Casimir bounds for a Heisenberg magnet on a ring of eight sites

Site i has spin sᵢ and spin vector Sᵢ (ħ = 1). Enclose the lowest eigenvalue E₀ of
  (a) H = S₁·S₂ + S₁·S₈ + S₂·S₃ + S₃·S₄ + S₄·S₅ + S₅·S₆ + S₆·S₇ + S₇·S₈, with all spins 1/2
  (b) H = 3S₁·S₂ + 4S₁·S₈ + S₂·S₃ + S₃·S₄ + 3S₄·S₅ + 4S₅·S₆ + 3S₆·S₇ + 3S₇·S₈, with all spins 1/2
  (c) H = S₁·S₂ + S₁·S₈ + S₂·S₃ + S₃·S₄ + S₄·S₅ + S₅·S₆ + S₆·S₇ + S₇·S₈, with all spins 3/2

Bounds are rounded outwards (lower ones down, upper ones up). Percentages come from the rounded numbers as printed.

(a) Giving each term its own lowest eigenvalue, E₀ ≥ −6. Larger blocks can do better, and the addition of angular momenta solves some of them.

If the spins of two groups of sites add up to p ≥ q, the scalar product of their spin vectors is at least −q(p + 1). Allowing stars (a site with some of its neighbours), write H as the sum of the left sides in
  S₂·(S₁ + S₃) ≥ −(1/2)·2 = −1
  S₄·(S₃ + S₅) ≥ −1
  S₆·(S₅ + S₇) ≥ −1
  S₈·(S₁ + S₇) ≥ −1
So E₀ ≥ −4.

For an upper bound, take −3a + 4b + 2c − d, where a = (1,2)(3,4)(5,6)(7,8), b = (1,8)(2,3)(4,5)(6,7), c = (1,2)(3,4)(5,8)(6,7), d = (1,4)(2,8)(3,5)(6,7) are products of singlets (↑↓ − ↓↑)/√2. Between two of them, Sᵢ·Sⱼ is −3/4 or 3/4 times the overlap if their bonds link i to j in an odd or even number of steps, and otherwise 0. So
  ⟨a|H|a⟩ = (3/4)(−1 − 1 − 1 − 1) = −3
  ⟨a|b⟩ = −1/8, ⟨a|H|b⟩ = (−3/32)(−1 − 1 − 1 − 1 − 1 − 1 − 1 − 1) = 3/4
  ⟨a|c⟩ = −1/2, ⟨a|H|c⟩ = (−3/8)(−1 − 1 − 1 − 1 − 1) = 15/8
  ⟨a|d⟩ = −1/8, ⟨a|H|d⟩ = (−3/32)(−1 + 1 − 1 − 1 + 1 − 1 − 1 − 1) = 3/8
  ⟨b|H|b⟩ = (3/4)(−1 − 1 − 1 − 1) = −3
  ⟨b|c⟩ = 1/4, ⟨b|H|c⟩ = (3/16)(−1 − 1 − 1 − 1 − 1 − 1) = −9/8
  ⟨b|d⟩ = 1/4, ⟨b|H|d⟩ = (3/16)(1 − 1 − 1 + 1 − 1 − 1) = −3/8
  ⟨c|H|c⟩ = (3/4)(−1 − 1 − 1) = −9/4
  ⟨c|d⟩ = 1/4, ⟨c|H|d⟩ = (3/16)(−1 + 1 − 1 − 1 + 1 − 1) = −3/8
  ⟨d|H|d⟩ = (3/4)(−1) = −3/4
and ⟨H⟩ = [9·(−3) − 24·(3/4) − 12·(15/8) + 6·(3/8) + 16·(−3) + 16·(−9/8) − 8·(−3/8) + 4·(−9/4) − 4·(−3/8) − 3/4]/[9 − 24·(−1/8) − 12·(−1/2) + 6·(−1/8) + 16 + 16·(1/4) − 8·(1/4) + 4 − 4·(1/4) + 1] = −546/157 ≤ −3.4777.

Hence −4 ≤ E₀ ≤ −3.4777, a gap of 15% of the trial energy's depth below the spectrum's mean (at 0). Numerically (uncertified) E₀ ≈ −3.6511, so the lower bound has 67% of the slack.

(b) Term by term, E₀ ≥ −33/2.

Allowing stars, write H as the sum of the left sides in
  2S₁·(S₂ + S₈) ≥ −2·(1/2)·2 = −2
  S₂·(S₁ + S₃) ≥ −1
  S₄·(S₃ + S₅) ≥ −1
  2S₅·(S₄ + S₆) ≥ −2
  2S₆·(S₅ + S₇) ≥ −2
  S₇·(S₆ + S₈) ≥ −1
  2S₈·(S₁ + S₇) ≥ −2
The shared terms add up: 2 + 1 = 3 for S₁·S₂, S₆·S₇; 2 + 2 = 4 for S₁·S₈, S₅·S₆; 1 + 2 = 3 for S₄·S₅, S₇·S₈. So E₀ ≥ −11.

For an upper bound, take 2a − 2b + c + d, where a = (1,2)(3,4)(5,6)(7,8), b = (1,8)(2,3)(4,5)(6,7), c = (1,8)(2,3)(4,7)(5,6), d = (1,2)(3,8)(4,5)(6,7). So
  ⟨a|H|a⟩ = (3/4)(−3 − 1 − 4 − 3) = −33/4
  ⟨a|b⟩ = −1/8, ⟨a|H|b⟩ = (−3/32)(−3 − 4 − 1 − 1 − 3 − 4 − 3 − 3) = 33/16
  ⟨a|c⟩ = 1/4, ⟨a|H|c⟩ = (3/16)(−3 − 4 − 1 − 1 − 4 − 3) = −3
  ⟨a|d⟩ = 1/4, ⟨a|H|d⟩ = (3/16)(−3 − 1 − 3 − 4 − 3 − 3) = −51/16
  ⟨b|H|b⟩ = (3/4)(−4 − 1 − 3 − 3) = −33/4
  ⟨b|c⟩ = −1/2, ⟨b|H|c⟩ = (−3/8)(−4 − 1 − 3 − 4 − 3) = 45/8
  ⟨b|d⟩ = −1/2, ⟨b|H|d⟩ = (−3/8)(−3 − 4 − 1 − 3 − 3) = 21/4
  ⟨c|H|c⟩ = (3/4)(−4 − 1 − 4) = −27/4
  ⟨c|d⟩ = 1/4, ⟨c|H|d⟩ = (3/16)(−3 − 4 − 1 − 3 − 4 − 3) = −27/8
  ⟨d|H|d⟩ = (3/4)(−3 − 3 − 3) = −27/4
and ⟨H⟩ = [4·(−33/4) − 8·(33/16) + 4·(−3) + 4·(−51/16) + 4·(−33/4) − 4·(45/8) − 4·(21/4) − 27/4 + 2·(−27/8) − 27/4]/[4 − 8·(−1/8) + 4·(1/4) + 4·(1/4) + 4 − 4·(−1/2) − 4·(−1/2) + 1 + 2·(1/4) + 1] = −342/35 ≤ −9.7714.

Hence −11 ≤ E₀ ≤ −9.7714, a gap of 13% of the trial energy's depth below the spectrum's mean (at 0). Numerically E₀ ≈ −10.1157, so the lower bound has 72% of the slack.

(c) Term by term, E₀ ≥ −30.

Allowing stars, write H as the sum of the left sides in
  S₂·(S₁ + S₃) ≥ −(3/2)·4 = −6
  S₄·(S₃ + S₅) ≥ −6
  S₆·(S₅ + S₇) ≥ −6
  S₈·(S₁ + S₇) ≥ −6
So E₀ ≥ −24.

For an upper bound, take the state with
  S₁ + S₅ + S₇ (spin 9/2) and S₆ + S₈ (spin 3) coupled to spin 3/2 down, with scalar product −33/2 and ⟨S₁ᶻ⟩ = ⟨S₅ᶻ⟩ = ⟨S₇ᶻ⟩ = −11/10, ⟨S₆ᶻ⟩ = ⟨S₈ᶻ⟩ = 9/10
  S₃ and S₂ + S₄ (spin 3) coupled to spin 3/2 up, with scalar product −6 and ⟨S₂ᶻ⟩ = ⟨S₄ᶻ⟩ = 6/5, ⟨S₃ᶻ⟩ = −9/10
In a group of sites at its largest spin p, Sᵢ acts as sᵢ/p times the group's spin, and an inner bond gives sᵢsⱼ. The moments follow from a rule: if spins p and q are coupled to total spin S with Sᶻ = S, the first has the mean z component [S(S+1) + p(p+1) − q(q+1)]/(2S + 2). A bond between separate factors of the state gives ⟨Sᵢᶻ⟩⟨Sⱼᶻ⟩. This gives ⟨H⟩ = (−11/10)·(6/5) − 11/4 − 3 − 3 + (6/5)·(−11/10) − 11/4 − 11/4 − 11/4 = −19.64.

Hence −24 ≤ E₀ ≤ −19.64, a gap of 22% of the trial energy's depth below the spectrum's mean (at 0).